Seven quantum particles joined as a network of 13 bonds: bounds from springs

Seven distinguishable particles of mass 1 move in the two-dimensional continuum at zero total momentum. They are bonded along 13, 16, 17, 23, 24, 25, 37, 45, 46, 47, 56, 57, 67, and H = Σpᵢ²/2mᵢ + Σ_bonds v(r), with ħ = 1. Bound the ground-state energy E for v = −1/r and v = r.

Bounds are rounded outwards (lower ones down, upper ones up), and the constants in their formulas in the safe direction. Percentages come from the printed numbers.

If the kinetic energy is at least Σap², with each p conjugate to its bond, then E is at least the sum of the lowest levels e(a) of ap² + v. The naive split divides each particle's 1/2m equally among its bonds. Any springs kr²/2 on the bonds give a split that wastes nothing: if their ground state has ⟨r²⟩ = D on a bond, then a = kD²/2 and p = Σₗ⟨rₗ·r⟩pₗ/⟨r²⟩ (optimized Hall–Post). In the tables D, a and e are rounded down in turn, and sums count each bond of a row. For k = 1 the normal modes' z = ω² solve (z − 5)(z² − 8z + 14)(z³ − 13z² + 52z − 62) = 0, and are 2.19, 2.59, 4.47, 5, 5.41, 6.34, so Σω = ΣD ≈ 12.28.
bonds | naive a | D | a
13 | 1/6 + 1/6 = 1/3 | 1.028594 | 0.529002
16 | 1/6 + 1/8 = 7/24 | 0.988237 | 0.488306
17 | 1/6 + 1/10 = 4/15 | 0.933061 | 0.435301
23 | 1/6 + 1/6 = 1/3 | 1.056440 | 0.558032
24, 25 | 1/6 + 1/8 = 7/24 | 0.980576 | 0.480764
37 | 1/6 + 1/10 = 4/15 | 0.951875 | 0.453033
45 | 1/8 + 1/8 = 1/4 | 0.894427 | 0.399999
46, 56 | 1/8 + 1/8 = 1/4 | 0.916889 | 0.420342
47, 57 | 1/8 + 1/10 = 9/40 | 0.885043 | 0.391650
67 | 1/8 + 1/10 = 9/40 | 0.864858 | 0.373989

For v = −1/r, scaling gives e(a) = −1/a. The best springs obey k ∝ 1/D^(3/2), solved by iteration (0.06 s) and rounded.
bond | naive e | e at k = 1 | tuned k | D | a | e
13 | −3.000 | −1.891 | 0.6 | 1.2726 | 0.4858 | −2.059
16 | −3.429 | −2.048 | 0.72 | 1.1308 | 0.4603 | −2.173
17 | −3.750 | −2.298 | 0.79 | 1.0642 | 0.4473 | −2.236
23 | −3.000 | −1.793 | 0.56 | 1.3332 | 0.4976 | −2.010
24 (×2) | −3.429 | −2.081 | 0.71 | 1.1426 | 0.4634 | −2.158
37 | −3.750 | −2.208 | 0.72 | 1.1296 | 0.4593 | −2.178
45 | −4.000 | −2.501 | 0.94 | 0.9480 | 0.4223 | −2.368
46 (×2) | −4.000 | −2.380 | 0.9 | 0.9711 | 0.4243 | −2.357
47 (×2) | −4.445 | −2.554 | 0.96 | 0.9308 | 0.4158 | −2.406
67 | −4.445 | −2.674 | 1 | 0.9079 | 0.4121 | −2.427
Summing over bonds gives E ≥ −49.122 (naive), −29.443 (k = 1) and −29.293 (tuned k). Parabolas α + 1.79 kr²/2 that touch v lie above it, so envelope theory gives Σα + Σω ≤ −21.950 + 10.936 × √1.79, and E ≤ −7.318. A Gaussian with variances sD has ⟨H⟩ ≤ 2.7339/s − 15.858/√s, so E ≤ −22.996 at s = 0.119. Write it as exp(−ρ²/4s). Any function of this hyperradius ρ sees at most −0.91130∇² − 51.414/ρ in 12 dimensions, the operator that reproduces those terms, so E ≤ −23.972.
Thus −29.293 ≤ E ≤ −23.972. Relative to the best upper bound, the three splits fall short by 105%, 23% and 22%, and the envelope misses by 69%. Tuning the springs closes 3% of the gap left at k = 1.

For v = r, scaling gives e(a) ≥ 1.73721 a^(1/3). The best springs obey k ∝ 1/√D, solved by iteration (0.05 s) and rounded.
bond | naive e | e at k = 1 | tuned k | D | a | e
13 | 1.204 | 1.40498 | 0.9 | 1.074283 | 0.519337 | 1.39637
16 | 1.152 | 1.36799 | 0.93 | 1.017352 | 0.481277 | 1.36139
17 | 1.118 | 1.31658 | 0.96 | 0.957412 | 0.439986 | 1.32129
23 | 1.204 | 1.43022 | 0.89 | 1.108046 | 0.546355 | 1.42018
24 (×2) | 1.152 | 1.36091 | 0.93 | 1.012995 | 0.477163 | 1.35750
37 | 1.118 | 1.33422 | 0.94 | 0.984071 | 0.455145 | 1.33629
45 | 1.094 | 1.27998 | 0.98 | 0.908153 | 0.404123 | 1.28437
46 (×2) | 1.094 | 1.30132 | 0.97 | 0.930997 | 0.420376 | 1.30136
47 (×2) | 1.056 | 1.27101 | 0.99 | 0.895759 | 0.397180 | 1.27697
67 | 1.056 | 1.25161 | 1 | 0.874871 | 0.382699 | 1.26126
Summing over bonds gives E ≥ 14.550 (naive), 17.25206 (k = 1) and 17.25281 (tuned k). Parabolas α + 1.09 kr²/2 that touch v lie above it, so envelope theory gives Σα + Σω ≤ 6.270 + 11.973 × √1.09, and E ≤ 18.771. A Gaussian with variances sD has ⟨H⟩ ≤ 2.9931/s + 16.033 √s, so E ≤ 17.318 at s = 0.519. Functions of its hyperradius see at most −0.99770∇² + 4.7257 ρ in 12 dimensions, so E ≤ 17.302.
Thus 17.25281 ≤ E ≤ 17.302. Relative to the best upper bound, the three splits fall short by 16%, 0.29% and 0.28%, and the envelope misses by 8.5%. Tuning the springs closes 2% of the gap left at k = 1.